Six-state clock model on the centred rectangular lattice, with J₁, J₂ and J₄

The infinite centred rectangular lattice consists of the integer points (x, y) with x + y even, with metric R² = x² + 2y². Each site has an angle φ that is a multiple of 60°, and H = Σ 2J cos(φᵢ − φⱼ), counting each pair once, with couplings labelled by symmetry class.

class | R² | example | pairs per site
1 | 3 | (0,0) to (1,1) | 2
2 | 4 | (0,0) to (2,0) | 1
4 | 11 | (0,0) to (3,1) | 2

Bound the ground-state energy per site, E₀, for (J₁, J₂, J₄) = (3, −1, −1), (5, 5, 1), (−2, 1, 1) and (3, 1, −2).

With spatial averages C = ⟨2cos(φᵢ − φⱼ)⟩, the energy per site is E = 2J₁C₁ + J₂C₂ + 2J₄C₄. An inequality that holds in every state of a small cluster can be averaged over all the cluster's symmetry images. That makes it a linear constraint on these moments in any configuration, periodic or not. Below, a, b, c, … are the values on a cluster's sites, in order, and brackets give the classes of their pairs. Each step adds a constraint that the last optimum violates, and minimizes E again. The steps were picked from a wider search, with the final certificate known.

For (3, −1, −1), E = 6C₁ − C₂ − 2C₄. Term by term, E ≥ −18 at the moments (C₁, C₂, C₄) = (−2, 2, 2).
On the triangle a (−2,0), b (0,0), c (1,1) [bc in class 1; ab in 2; ac in 4], with [ab] for 2cos(a − b), −[ab] − [ac] + 2[bc] ≥ −4 in all 6³ states, so L₁ = 4 + 2C₁ − C₂ − C₄ ≥ 0. It was −4 at the last optimum; now linear programming gives E ≥ −14 at (−2, −2, 2).
On the triangle a (0,0), b (2,0), c (1,1) [ac, bc in 1; ab in 2], 2[ab] + 3[ac] + 3[bc] ≥ −8 in all 6³ states, so L₂ = 4 + 3C₁ + C₂ ≥ 0. It was −4; now E ≥ −54/5 at (−6/5, −2/5, 2).
On the sites of L₁, −[ab] − 2[ac] + [bc] ≥ −4 in all 6³ states, so L₃ = 4 + C₁ − C₂ − 2C₄ ≥ 0. It was −4/5; now E ≥ −32/3 at (−4/3, 0, 4/3).
On the parallelogram a (0,0), b (2,0), c (−1,1), d (1,1) [ac, ad, bd in 1; ab, cd in 2; bc in 4], [ab] + 4[ac] + 6[ad] − 2[bc] + 4[bd] + [cd] ≥ −20 in all 6⁴ states, so L₄ = 10 + 7C₁ + C₂ − C₄ ≥ 0. It was −2/3; now E ≥ −114/11 at (−14/11, 2/11, 14/11).
On the sites of L₄, −[ab] + 4[ac] + 2[ad] − 6[bc] + 4[bd] − [cd] ≥ −20 in all 6⁴ states, so L₅ = 10 + 5C₁ − C₂ − 3C₄ ≥ 0. It was −4/11; now E ≥ −31/3 at (−4/3, 1/3, 1).
The certificate is E + 31/3 = (4/3)L₁ + (5/12)L₄ + (1/12)L₅, in which no term is negative. From above, a search of periodic cells suggests φ = 300° where x ≡ 0, 5, 10 mod 18; φ = 240° for 2, 7, 15; φ = 180° for 4, 12, 17; φ = 120° for 1, 9, 14; φ = 60° for 6, 11, 16; otherwise φ = 0° (18-site cell). Per cell 2cos(φᵢ − φⱼ) sums to −48 over 36, 6 over 18 and 36 over 36 pairs, which matches the optimum, so E₀ = −31/3.
Relative to the ordering energy (a uniformly random configuration’s energy minus this one’s), 31/3, the gap went 74%, 35%, 4.5%, 3.2%, 0.29%, 0, and dropping one constraint reopens it to 16% (L₁), 2.3% (L₄) or 0.29% (L₅). For general couplings the multipliers are (2J₁ − 4J₂ + 6J₄)/3 on L₁, (4J₁ + J₂ + 6J₄)/12 on L₄ and (5J₂ − 4J₁ − 18J₄)/12 on L₅. Varying J₂ alone, the proof holds for −6/5 ≤ J₂ ≤ 0. Below −6/5 the structure is beaten by φ = 300° where x ≡ 0 mod 2; otherwise φ = 120° (2-site cell), with moments (−2, 2, −2). Above 0 it is beaten by φ = 300° where x ≡ 0 mod 3; φ = 180° for 2; otherwise φ = 60° (3-site cell), with moments (−1, −1, 2).

For (5, 5, 1), E = 10C₁ + 5C₂ + 2C₄. With L₁ to L₅, E ≥ −62/3 at (−2/3, −2, −2).
On the sites of L₁, [ab] + 2[ac] + [bc] ≥ −4 in all 6³ states, so L₆ = 4 + C₁ + C₂ + 2C₄ ≥ 0. It was −8/3; now E ≥ −18 at (−2/3, −2, −2/3).
On the sites of L₁, 2[ab] + [ac] + [bc] ≥ −4 in all 6³ states, so L₇ = 4 + C₁ + 2C₂ + C₄ ≥ 0. It was −4/3; now E ≥ −17 at (−1, −1, −1).
On the sites of L₄, 3[ab] + 3[ac] + 2[ad] + 4[bc] + 3[bd] + 3[cd] ≥ −12 in all 6⁴ states, so L₈ = 6 + 4C₁ + 3C₂ + 2C₄ ≥ 0. It was −3; now E ≥ −14 at (−2, 2, −2).
The certificate is E + 14 = 2L₂ + L₈. Take φ = 300° where x ≡ 0 mod 2; otherwise φ = 120° (2-site cell). Per cell 2cos(φᵢ − φⱼ) sums to −8 over 4, 4 over 2 and −8 over 4 pairs, which matches the optimum, so E₀ = −14.
Relative to the ordering energy, 14, the gap went 48%, 29%, 21%, 0, and dropping one constraint reopens it to 9.5% (L₂) or 21% (L₈). The simpler choice of φ = 0° everywhere has moments (2, 2, 2), so the certificate's nonzero terms are L₂ = 12 and L₈ = 24, and it lies 2·12 + 24 = 48 above the lower bound.

For (−2, 1, 1), E = −4C₁ + C₂ + 2C₄. With L₁ to L₈, E ≥ −14 at (2, −2, −2).
On the sites of L₂, 2[ab] − 3[ac] − 3[bc] ≥ −8 in all 6³ states, so L₉ = 4 − 3C₁ + C₂ ≥ 0. It was −4; now E ≥ −10 at (2, 2, −2).
On the sites of L₁, −[ab] + 2[ac] − [bc] ≥ −4 in all 6³ states, so L₁₀ = 4 − C₁ − C₂ + 2C₄ ≥ 0. It was −4; now E ≥ −9 at (1, −1, −2).
The certificate is E + 9 = (5/4)L₉ + (1/4)L₁₀ + (3/2)(2 + C₄). Take φ = 300° where x ≡ 0 mod 6; φ = 240° for 5; φ = 180° for 4; φ = 120° for 3; φ = 60° for 2; otherwise φ = 0° (6-site cell). Per cell 2cos(φᵢ − φⱼ) sums to 12 over 12, −6 over 6 and −24 over 12 pairs, which matches the optimum, so E₀ = −9.
Relative to the ordering energy, 9, the gap went 56%, 11%, 0, and dropping one constraint reopens it to 56% (L₉) or 11% (L₁₀). As C₂ = −1 + (1/4)L₉ − (3/4)L₁₀ + (3/2)(2 + C₄), any configuration within ε of E₀ has −1 − 3ε ≤ C₂ ≤ −1 + ε.

For (3, 1, −2), E = 6C₁ + C₂ − 4C₄. With L₁ to L₁₀, E ≥ −15 at (−1, −1, 2).
The certificate is E + 15 = (7/4)L₂ + (3/4)L₃ + (5/2)(2 − C₄). Take φ = 300° where x ≡ 0 mod 3; φ = 180° for 2; otherwise φ = 60° (3-site cell). Per cell 2cos(φᵢ − φⱼ) sums to −6 over 6, −3 over 3 and 12 over 6 pairs, which matches the optimum, so E₀ = −15.
Relative to the ordering energy, 15, dropping one constraint reopens the gap to 0.95% (L₂). Dropping just L₃ costs nothing. For general couplings the multipliers are (2J₁ + J₂)/4 on L₂, (2J₁ − 3J₂)/4 on L₃ and (3J₂ − 2J₁ − 4J₄)/2 on (2 − C₄). Varying J₂ alone, the proof holds for −2/3 ≤ J₂ ≤ 2.

The searches whose results were kept took 20 s.